Chiral 4-state clock chain, with J₁, J₂ and D₂

An infinite chain has angles φ that are multiples of 90°. The energy is the sum over i of w = J₁·cos(φᵢ − φᵢ₋₁) + J₂·cos(φᵢ − φᵢ₋₂) + D₂·cos(φᵢ − φᵢ₋₂ − 90°). Bound the least energy per site, E₀, over all sequences, for (J₁, J₂, D₂) = (9, −4, 8), (2, −1, 2) and (−6, 3, 1).

Only the turns φᵢ − φᵢ₋₁ matter. Write each as a digit, in units of 90°. A sequence is a walk v → v′ on 4 states, the last symbol, and w(x) is the cost of appending x. For any function u, u(v′) − u(v) telescopes, so E₀ ≥ min [w + u(v′) − u(v)] over all steps. Any cycle's mean cost is an upper bound, and the best u reaches the minimum mean cycle.

For (9, −4, 8), no step is cheaper than appending 2 to 1, so E₀ ≥ −9 − 8 = −17. Let fₖ(v) = min [w + fₖ₋₁(v′)], with f₀ = 0, be the least cost of k steps from v.

v | w(0) | w(1) | w(2) | w(3) | f₁ | f₂ | f₃ | f₄
0 | 5 | 8 | −5 | −8 | −8 | −18 | −31 | −44
1 | 17 | 4 | −17 | −4 | −17 | −30 | −43 | −56
2 | 13 | −8 | −13 | 8 | −13 | −26 | −39 | −52
3 | 1 | −4 | −1 | 4 | −4 | −21 | −34 | −47

Cutting the walk into free pieces of k steps gives E₀ ≥ min fₖ/k = −17, −15, −43/3, −14. Karp's algorithm finds the cycle (2), which gives E₀ ≤ −13, leaving gaps of 16%, 7.8%, 5.2%, 3.9%. Gaps are relative to the full range of the energy per site, from the minimum to the maximum mean cycle, 51/2. Take u = min [fₖ + 13k] over k = 0 to 4. Then no excess Δ = w + u(v′) − u(v) + 13 is negative:

v | u | Δ(0) | Δ(1) | Δ(2) | Δ(3)
0 | 0 | 18 | 17 | 8 | 5
1 | −4 | 34 | 17 | 0 | 13
2 | 0 | 26 | 1 | 0 | 21
3 | 0 | 14 | 5 | 12 | 17

Δ vanishes along 2 → 2, which repeats (2), so E₀ = J₂ − J₁ = −13. No other cycle ties. A cheapest fault, …(2) 12 (2)…, pays 1 on 2 → 1. Now vary J₂ alone. As E₀ is concave, certificates at the crossings and limits (not shown) prove the whole table.

a ground state | E₀ | range
(2) | J₂ − 9 | J₂ ≤ −7/2
(12) | −25/2 | −7/2 ≤ J₂ ≤ 25/2
(1) | −J₂ | J₂ ≥ 25/2

For (2, −1, 2), no step is cheaper than appending 2 to 1, so E₀ ≥ −2 − 2 = −4.

v | w(0) | w(1) | w(2) | w(3) | f₁ | f₂ | f₃ | f₄
0 | 1 | 2 | −1 | −2 | −2 | −4 | −7 | −10
1 | 4 | 1 | −4 | −1 | −4 | −7 | −10 | −13
2 | 3 | −2 | −3 | 2 | −3 | −6 | −9 | −12
3 | 0 | −1 | 0 | 1 | −1 | −5 | −8 | −11

So E₀ ≥ min fₖ/k = −4, −7/2, −10/3, −13/4. Karp's algorithm finds the cycle (2), which gives E₀ ≤ −3, leaving gaps of 17%, 8.3%, 5.6%, 4.2%. Gaps are relative to the full range, 6. Take u = min [fₖ + 3k] over k = 0 to 4. Then no excess Δ = w + u(v′) − u(v) + 3 is negative:

v | u | Δ(0) | Δ(1) | Δ(2) | Δ(3)
0 | 0 | 4 | 4 | 2 | 1
1 | −1 | 8 | 4 | 0 | 3
2 | 0 | 6 | 0 | 0 | 5
3 | 0 | 3 | 1 | 3 | 4

Δ vanishes along 2 → 2, which repeats (2), so E₀ = J₂ − J₁ = −3. Other cycles, such as (12), have no excess either. In all, 3 steps on 2 states lie on such cycles. The largest eigenvalue of their adjacency matrix is the root 1.6180 of x² − x − 1, whose logarithm, 0.481, is the residual entropy per site. Now vary J₂ alone.

a ground state | E₀ | range
(2) | J₂ − 2 | J₂ ≤ −1
(12) | −3 | −1 ≤ J₂ ≤ 3
(1) | −J₂ | J₂ ≥ 3

For (−6, 3, 1), no step is cheaper than appending 0 to 2, so E₀ ≥ −6 − 3 = −9.

v | w(0) | w(1) | w(2) | w(3) | f₁ | f₂ | f₃ | f₄
0 | −3 | 1 | 3 | −1 | −3 | −8 | −11 | −16
1 | −5 | −3 | 5 | 3 | −5 | −8 | −13 | −16
2 | −9 | −1 | 9 | 1 | −9 | −12 | −17 | −20
3 | −7 | 3 | 7 | −3 | −7 | −10 | −15 | −18

So E₀ ≥ min fₖ/k = −9, −6, −17/3, −5. Karp's algorithm finds the cycle (03), which gives E₀ ≤ −4, leaving gaps of 38%, 15%, 13%, 7.7%. Gaps are relative to the full range, 13. Take u = min [fₖ + 4k] over k = 0 to 4. Then no excess Δ = w + u(v′) − u(v) + 4 is negative:

v | u | Δ(0) | Δ(1) | Δ(2) | Δ(3)
0 | 0 | 1 | 4 | 2 | 0
1 | −1 | 0 | 1 | 5 | 5
2 | −5 | 0 | 7 | 13 | 7
3 | −3 | 0 | 9 | 9 | 1

Δ vanishes along 3 → 0 → 3, which repeats (03), so E₀ = (J₁ − 2D₂)/2 = −4. No other cycle ties. A cheapest fault, …(03) 3 (03)…, pays 1 on 3 → 3. Now vary J₂ alone.

a ground state | E₀ | range
(0) | J₂ − 6 | J₂ ≤ 2
(03) | −4 | 2 ≤ J₂ ≤ 4
(1) | −J₂ | J₂ ≥ 4